BN¹¹⁺ at a bond length of 0.15: a two-sided bound from Temple's inequality, and the terms that raise the lower bound

An electron moves around two fixed nuclei on the z axis: A, of charge 7, at z = −0.075, and B, of charge 5, at z = 0.075. Its distances are a from A and b from B. E is the ground-state energy. In atomic units, without the constant Coulomb energy between A and B,
  H = −∇²/2 + V, with V = −7/a − 5/b.
The task is to bound E from both sides, without a basis set. Proved bounds are rounded outwards at each step, starting from unrounded values. The window and the final percentages come from the printed energies, and a number after “at most” is rounded up.

Use the prolate spheroidal coordinates λ = 20(a + b)/3 and μ = 20(a − b)/3, and let p = λ² − μ², so that λ ≥ 1, −1 ≤ μ ≤ 1 and V = 80μ/(3p) − 160λ/p. The lowest state is unique and has no nodes, so it is a function of λ and μ. With Δ = ∇²,
  |∇λ|² = 1600(λ² − 1)/(9p), |∇μ|² = 1600(1 − μ²)/(9p), ∇λ·∇μ = 0, Δλ = 3200λ/(9p), Δμ = −3200μ/(9p).

Let E₁ be the next level among states of this form, or the start of their continuum if there is none. On these states (H − E)(H − E₁) ≥ 0, as no level lies between. For a trial state with mean ⟨H⟩ < E₁ and variance σ² = ⟨H²⟩ − ⟨H⟩², that gives
  ⟨H⟩ − σ²/(E₁ − ⟨H⟩) ≤ E ≤ ⟨H⟩ (Temple's inequality).
E₁ may be replaced by a proved lower bound that is still above ⟨H⟩, but not by a variational estimate, which is too high. So first bound E₁ from below.

Give the nuclei shares κ₁ and κ₂ of the kinetic energy, with κ₁ + κ₂ = 1. The two parts are hydrogen-like, with levels −49/(2κ₁n²) and −25/(2κ₂n²) for n ≥ 1. At the best split, these add up to −(7/n₁ + 5/n₂)²/2. By Weyl's inequality, n₁ = n₂ = 1 bounds the lowest level, and n₁ = 2, n₂ = 1 the second. This proves E₁ ≥ −36.125.

That argument ignores how much the two nuclei's lowest orbitals overlap. The Birman–Schwinger principle uses it. Let T = (k² − ∇²)/2. The eigenvalues of T⁻¹(1/a) are 1/(kn) for n ≥ 1, and the largest belongs to the Sturmian exp(−ka). So in the inner product ⟨f|T|g⟩,
  kT⁻¹(7/a + 5/b) ≤ 6 + (7Π₁ + 5Π₂)/2,
where Π₁ and Π₂ project on the two nuclei's Sturmians. Their overlap is O = (1 + w) exp(−w), with w = 0.15k, so the second largest eigenvalue of 7Π₁ + 5Π₂ is Λ = 6 − √(1 + 35O²). At most one level lies below −k²/2 if 6 + Λ/2 ≤ k. Iterate, working from unrounded values and rounding k up:
  k | O | Λ | 6 + Λ/2
  8.5 | 0.6357 | 2.1084 | 7.0542
  7.06 | 0.7141 | 1.6588 | 6.8294
  6.83 | 0.7267 | 1.5857 | 6.7929
  6.8 | 0.7284 | 1.5762 | 6.7881
  6.79 | 0.7290 | 1.5730 | 6.7865
The condition holds at k = 6.79, which proves E₁ ≥ −23.1.

The better of these is E₁ ≥ −23.1. Now take ψ = P exp(−S). For any function g,
  H(g exp(−S)) = (Wg + ∇S·∇g − Δg/2) exp(−S), with W = V + ΔS/2 − |∇S|²/2.
The variance is the mean square of Hψ/ψ − ⟨H⟩, the deviation of the local energy. Each round shows how much of it lies in a few regions, but chooses its term by scanning a fixed list of 18 terms for P and 3 for S, with S limited to three terms in all. A constant in a denominator is tried at two values, and the better is used. Terms are ranked by the lower bound that they give. The best term, one of the next four, the one with the lowest ⟨H⟩ and a few drawn at random are shortlisted and optimized more thoroughly, and the best of them is kept. A large variational calculation, which is no part of the proof, is done first to set the regions and the constants, to measure gains and to judge when to stop.
The tables below are only computed. Those of the shortlists use unrounded values, and leave out near-ties with the best. For each state that is kept, P is optimized again after S is rounded, and ⟨H⟩ and σ² are enclosed by quadrature with rigorous error bounds.

Start with S = 0.75λ + 0.2μ and P = 1. The local energy is
  W = −50(λ² − 1)/p − 32(1 − μ²)/(9p) − 80λ/(3p) − 80μ/(9p),
so its mean and variance follow from those of its terms, which are shown rounded:
  term | mean | covariances with the terms so far
  (λ² − 1)/p | 0.77110 | 0.04878
  (1 − μ²)/p | 0.22890 | −0.04878, 0.04878
  λ/p | 0.57833 | −0.05012, 0.05012, 0.1387
  μ/p | −0.04578 | 0.00328, −0.00328, −0.0340, 0.1240
Then ⟨H⟩ ≈ −54.384 and σ² ≤ 76.1. Temple's correction is at most 76.1/31.2 ≤ 2.44, which proves −56.83 ≤ E ≤ −54.38.

Round 1. Of five regions, which may overlap, those with the most variance are:
  region | probability | share of σ² | mean deviation there
  a < 0.06 | 7% | 25% | −2
  b < 0.08 | 9% | 50% | −4
  μ > 0.8 | 6% | 41% | −14
With S = αλ + βμ, some shortlisted terms for P have these values of ∇S·∇g − Δg/2:
  g = μ²: (1600(3μ² − 1) + 3200β(μ − μ³))/(9p)
  g = λ³: (4800(λ − 2λ³) + 4800α(λ⁴ − λ²))/(9p)
  g = μ⁴: (3200(5μ⁴ − 3μ²) + 6400β(μ³ − μ⁵))/(9p)
  g = λμ²: (1600λ(2μ² − 1) + 3200βλ(μ − μ³) + 1600αμ²(λ² − 1))/(9p)
With all the parameters optimized again for each shortlisted term:
  term | its coefficient | ⟨H⟩ | σ² | lower bound
  μ² in P | 0.10 | −54.5298 | 2.64 | −54.614
  λ³ in P | no gain (meaning under about 1% of what is left to gain)
  μ⁴ in S | −0.051 | −54.4933 | 27.1 | −55.355
  μ⁴ in P | 0.054 | −54.4947 | 26.4 | −55.335
  λμ² in P | 0.086 | −54.4575 | 16.2 | −54.976
Keep μ² in P. Rounded, S = 0.72λ + 0.157μ and P = 1 + 0.1μ².
Then ⟨H⟩ ≈ −54.53163 and σ² ≤ 2.61. Temple's correction is at most 2.61/31.4 ≤ 0.0832, which proves −54.6149 ≤ E ≤ −54.5316.

Round 2. Of five regions, which may overlap, those with the most variance are:
  region | probability | share of σ² | mean deviation there
  b < 0.08 | 9% | 17% | within ±0.05
  λ > 4.09 | 9% | 34% | 3.1
  μ > 0.8 | 7% | 12% | −0.5
With S = αλ + βμ, some shortlisted terms for P have these values of ∇S·∇g − Δg/2:
  g = 1/λ²: (4800/λ⁴ + 3200α/λ³ − 1600/λ² − 3200α/λ)/(9p)
  g = 1/(1 + λ): (1600α(1 − λ²)/(1 + λ)² + 1600λ/(1 + λ)² + 1600(1 − λ²)/(1 + λ)³)/(9p)
With all the parameters optimized again for each shortlisted term:
  term | its coefficient | ⟨H⟩ | σ² | lower bound
  1/λ² in P | −0.017 | −54.55573 | 0.931 | −54.5853
  λ³ in P | −0.00072 | −54.55636 | 1.42 | −54.6014
  1/(1 + λ) in P | −0.19 | −54.56536 | 0.338 | −54.5761
  μ⁴ in P | no gain
Keep 1/(1 + λ) in P. Rounded, S = 0.753λ + 0.157μ and P = 1 + 0.094μ² − 0.18/(1 + λ).
Then ⟨H⟩ ≈ −54.56517 and σ² ≤ 0.348. Temple's correction is at most 0.348/31.4 ≤ 0.0111, which proves −54.5763 ≤ E ≤ −54.5651.

Round 3. Of five regions, which may overlap, those with the most variance are:
  region | probability | share of σ² | mean deviation there
  b < 0.08 | 9% | 49% | 0.6
  λ > 4.09 | 8% | 14% | 0.73
  μ > 0.8 | 7% | 21% | −0.4
With S = αλ + βμ, some shortlisted terms for P have these values of ∇S·∇g − Δg/2:
  g = μ³: (4800(2μ³ − μ) + 4800β(μ² − μ⁴))/(9p)
  g = μ⁶: (4800(7μ⁶ − 5μ⁴) + 9600β(μ⁵ − μ⁷))/(9p)
  g = μ⁵: (8000(3μ⁵ − 2μ³) + 8000β(μ⁴ − μ⁶))/(9p)
  g = λ²: (1600(1 − 3λ²) + 3200α(λ³ − λ))/(9p)
With all the parameters optimized again for each shortlisted term:
  term | its coefficient | ⟨H⟩ | σ² | lower bound
  μ³ in P | 0.0051 | −54.56603 | 0.139 | −54.5705
  μ² in S | −0.028 | −54.56542 | 0.307 | −54.5752
  μ⁶ in P | 0.0011 | −54.56533 | 0.319 | −54.5755
  μ⁵ in P | 0.0028 | −54.56597 | 0.185 | −54.5719
  λμ² in P | 0.0017 | −54.56549 | 0.329 | −54.5759
  λ² in P | −0.0025 | −54.56653 | 0.269 | −54.5751
Keep μ³ in P, although λ² in P gives a lower ⟨H⟩. Rounded, S = 0.753λ + 0.165μ and P = 1 + 0.095μ² − 0.184/(1 + λ) + 0.005μ³.
Then ⟨H⟩ ≈ −54.565893 and σ² ≤ 0.145. Temple's correction is at most 0.145/31.4 ≤ 0.00462, which proves −54.57052 ≤ E ≤ −54.56589.

Round 4. Of five regions, which may overlap, those with the most variance are:
  region | probability | share of σ² | mean deviation there
  b < 0.08 | 9% | 23% | 0.03
  λ > 4.09 | 8% | 36% | 0.75
  μ > 0.8 | 7% | 14% | −0.20
With S = αλ + βμ, some shortlisted terms for P have these values of ∇S·∇g − Δg/2:
  g = μ²/λ: (1600(4μ² − 1)/λ − 1600μ²(λ² − 1)/λ³ + 3200β(μ − μ³)/λ − 1600αμ²(λ² − 1)/λ²)/(9p)
With all the parameters optimized again for each shortlisted term:
  term | its coefficient | ⟨H⟩ | σ² | lower bound
  λ³ in P | −0.00021 | −54.567086 | 0.0838 | −54.56975
  μ⁴ in S | −0.0027 | −54.566076 | 0.0899 | −54.56893
  λ² in P | −0.0026 | −54.567197 | 0.0684 | −54.56937
  μ²/λ in P | −0.0014 | −54.566022 | 0.138 | −54.57041
  μ² in S | −0.045 | −54.566194 | 0.0761 | −54.56861
  μ⁶ in P | 0.0016 | −54.566080 | 0.0960 | −54.56913
Keep μ² in S, although λ² in P gives a lower ⟨H⟩. Rounded, S = 0.754λ + 0.166μ − 0.04μ² and P = 1 + 0.055μ² − 0.186/(1 + λ) + 0.0053μ³.
Then ⟨H⟩ ≈ −54.566274 and σ² ≤ 0.0746. Temple's correction is at most 0.0746/31.4 ≤ 0.00238, which proves −54.56866 ≤ E ≤ −54.56627.

Round 5. Of five regions, which may overlap, those with the most variance are:
  region | probability | share of σ² | mean deviation there
  λ > 4.09 | 8% | 56% | 0.67
  μ < −0.9 | 6% | 9% | −0.06
  μ > 0.8 | 7% | 10% | −0.09
With S = αλ + βμ + γμ², some shortlisted terms for P have these values of ∇S·∇g − Δg/2:
  g = λ²: (1600(1 − 3λ²) + 3200α(λ³ − λ))/(9p)
  g = 1/λ: (1600/λ³ + 1600α/λ² − 1600α)/(9p)
  g = λμ²: (1600λ(2μ² − 1) + 3200βλ(μ − μ³) + 6400γλ(μ² − μ⁴) + 1600αμ²(λ² − 1))/(9p)
  g = μ⁶: (4800(7μ⁶ − 5μ⁴) + 9600β(μ⁵ − μ⁷) + 19200γ(μ⁶ − μ⁸))/(9p)
  g = μ⁵: (8000(3μ⁵ − 2μ³) + 8000β(μ⁴ − μ⁶) + 16000γ(μ⁵ − μ⁷))/(9p)
  g = 1/(5 + λ): (1600α(1 − λ²)/(5 + λ)² + 1600λ/(5 + λ)² + 1600(1 − λ²)/(5 + λ)³)/(9p)
With all the parameters optimized again for each shortlisted term:
  term | its coefficient | ⟨H⟩ | σ² | lower bound
  λ² in P | −0.0024 | −54.5672685 | 0.0124 | −54.567663
  1/λ in P | 0.025 | −54.5671387 | 0.0236 | −54.567889
  λμ² in P | 0.0014 | −54.5662162 | 0.0718 | −54.56850
  μ⁶ in P | −0.00057 | −54.5661991 | 0.0742 | −54.56856
  μ⁵ in P | no gain
  1/(5 + λ − μ) in P | −0.14 | −54.5663039 | 0.0698 | −54.56852
  1/(5 + λ) in P | −1.3 | −54.5673873 | 0.0132 | −54.567805
Keep λ² in P, although 1/(5 + λ) in P gives a lower ⟨H⟩. Rounded, S = 0.74λ + 0.166μ − 0.04μ² and P = 1 + 0.0555μ² − 0.149/(1 + λ) + 0.0054μ³ − 0.0024λ².
Then ⟨H⟩ ≈ −54.5672957 and σ² ≤ 0.0118. Temple's correction is at most 0.0118/31.4 ≤ 3.76×10⁻⁴, which proves −54.567672 ≤ E ≤ −54.567295.
Only five rounds were planned, so stop here.

The window is 3.8×10⁻⁴ wide, at most 7.0×10⁻⁶ of the binding energy below the continuum at 0. The large variational calculation gives E ≈ −54.567435 and E₁ ≤ −19.4 (computed). So 63% of the window lies below E, and a better bound on E₁ could cut Temple's correction by at most 11%.